Building the Kantorovich potential of three electrons on 11 sites of a simple cubic lattice

A finite lattice model has three electrons, at most two per site. The sites are A (0,0,0), B (0,1,0), C (1,1,0), D (0,2,0), E (1,2,0), F (0,1,1), G (1,1,1), H (2,1,1), J (0,2,1), K (1,2,1), L (1,2,2). The Coulomb pair energy 60/r is rounded to w = 60, 42, 35, 30, 27, 24, 20 at squared distances r² = 1, 2, 3, 4, 5, 6, 9. A pair on one site has w = 90. The mean occupations are ρ = A 0.15, B 0.3, C 0.35, D 0.25, E 0.3, F 0.35, G 0.35, H 0.2, J 0.3, K 0.3, L 0.15. A plan is a mixture of configurations (lists of occupied sites) with these means, and V is the least mean repulsion of any plan. No quantum state with these occupations has less.

The pair energies are
   A  B  C  D  E  F  G  H  J  K  L
A 90 60 42 30 27 42 35 24 27 24 20
B    90 60 60 42 60 42 27 42 35 24
C       90 42 60 42 60 42 35 42 27
D          90 60 42 35 24 60 42 27
E             90 35 42 35 42 60 30
F                90 60 30 60 42 35
G                   90 60 42 60 42
H                      90 27 42 35
J                         90 60 42
K                            90 60
L                               90

Given any potential u on the sites, call a configuration's repulsion minus its sum of u its net energy. If c is the lowest of the 275 net energies, averaging gives V ≥ c + Σ u_i ρ_i. Start from the Hartree potential Σ_j w_ij ρ_j, rounded: u = A 112, B 152, C 156, D 144, E 149, F 154, G 162, H 118, J 149, K 155, L 113. The lowest is CFK, with c = 126 − 156 − 154 − 155 = −339, so V ≥ −339 + 440.05 = 101.05.

If every lowest configuration has at most k electrons in a set S, but ρ(S) > k, raising u on S by δ gains δ(ρ(S) − k), until a fuller configuration ties. Each step scans many sets for an S with a large gain. It lists the configurations that are lowest, then one that ties with them soonest and its present net energy.
1. S = AHL has ρ = 0.5 but gets none from CFK. BHJ has 1 there, at 96 − 152 − 118 − 149 = −323, so δ = 16. Now u = (128, 152, 156, 144, 149, 154, 162, 134, 149, 155, 129), c = −339, V ≥ 109.05.
2. S = ADEJKL has ρ = 1.45 but gets 1 from BHJ, CFK. ADK has 3 there, at 96 − 128 − 144 − 155 = −331, so δ = 8/2 = 4. Now u = (132, 152, 156, 148, 153, 154, 162, 134, 153, 159, 133), c = −343, V ≥ 110.85.
3. S = BCDGL has ρ = 1.4 but gets 1 from ADK, AEG, AGJ, BHJ, CFK. ADG has 2 there, at 100 − 132 − 148 − 162 = −342, so δ = 1. Now u = (132, 153, 157, 149, 153, 154, 163, 134, 153, 159, 134), c = −344, V ≥ 111.25.
4. S = DEFJ has ρ = 1.2 but gets 1 from ADG, ADK, AEG, AGJ, BEL, BHJ, CDL, CFK. EGJ has 2 there, at 126 − 153 − 163 − 153 = −343, so δ = 1. Now u = (132, 153, 157, 150, 154, 155, 163, 134, 154, 159, 134), c = −345, V ≥ 111.45.
5. S = DEFH has ρ = 1.1 but gets at most 1 from ADG, ADK, AEG, AGJ, BEL, BHJ, CDL, CFK, EGJ. DFH has 3 there, at 96 − 150 − 155 − 134 = −343, so δ = 2/2 = 1. Now u = (132, 153, 157, 151, 155, 156, 163, 135, 154, 159, 134), c = −346, V ≥ 111.55.
6. S = BCDEGHK has ρ = 2.05 but gets 2 from ADG, ADK, AEG, BEL, BHJ, CDL, CFK, DFH, EFH, EGJ. BEG has 3 there, at 126 − 153 − 155 − 163 = −345, so δ = 1. Now u = (132, 154, 158, 152, 156, 156, 164, 136, 154, 160, 134), c = −348, V ≥ 111.6.

The lowest configurations can now be mixed into ρ, and such a plan attains the bound:
probability | configuration | repulsion | sum of u
0.3 | CFK | 42 + 42 + 42 = 126 | 474
0.15 | ADG | 30 + 35 + 35 = 100 | 448
0.15 | BHJ | 27 + 42 + 27 = 96 | 444
0.15 | EGJ | 42 + 42 + 42 = 126 | 474
0.1 | BEL | 42 + 24 + 30 = 96 | 444
0.05 | BEG | 42 + 42 + 42 = 126 | 474
0.05 | CDL | 42 + 27 + 27 = 96 | 444
0.05 | DFH | 42 + 24 + 30 = 96 | 444
Hence V = 0.3·126 + 0.15·100 + 0.15·96 + 0.15·126 + 0.1·96 + 0.05·126 + 0.05·96 + 0.05·96 = 111.6, which is 108.47 below the mean field, ½Σ_ij w_ij ρ_i ρ_j ≈ 220.07. Relative to that 108.47, the gap was 9.7% initially, 2.4% after step 1, 0.32% after step 3 and 0.046% after step 5.

Since c doesn't depend on ρ, the same u is a tangent bound for every other density:
charge moved | tangent bound | exact | an optimal plan
0.1 from F to J | 111.6 − 0.1·2 = 111.4 | 111.4 | 0.25 CFK + 0.2 BHJ + 0.2 EGJ + 0.1 ADG + 0.1 CDL + 0.05 ADK + 0.05 BEG + 0.05 BEL
0.1 from L to B | 111.6 + 0.1·20 = 113.6 | 114.2 | 0.25 CFK + 0.2 BEG + 0.15 BHJ + 0.05 ADG + 0.05 ADK + 0.05 AEJ + 0.05 BGJ + 0.05 CDF + 0.05 CDL + 0.05 DFH + 0.05 EGJ
0.15 from H to J | 111.6 + 0.15·18 = 114.3 | 115.5 | 0.225 BGJ + 0.225 CFK + 0.125 EGJ + 0.1 AEJ + 0.075 BEL + 0.075 CDL + 0.05 ADK + 0.05 CDF + 0.05 DFH + 0.025 DFK
0.3 from K to D | 111.6 − 0.3·8 = 109.2 | 111.2 | 0.2 CDF + 0.15 BEG + 0.15 CDL + 0.15 DFH + 0.1 AEJ + 0.1 BGJ + 0.05 ADG + 0.05 BHJ + 0.05 EGJ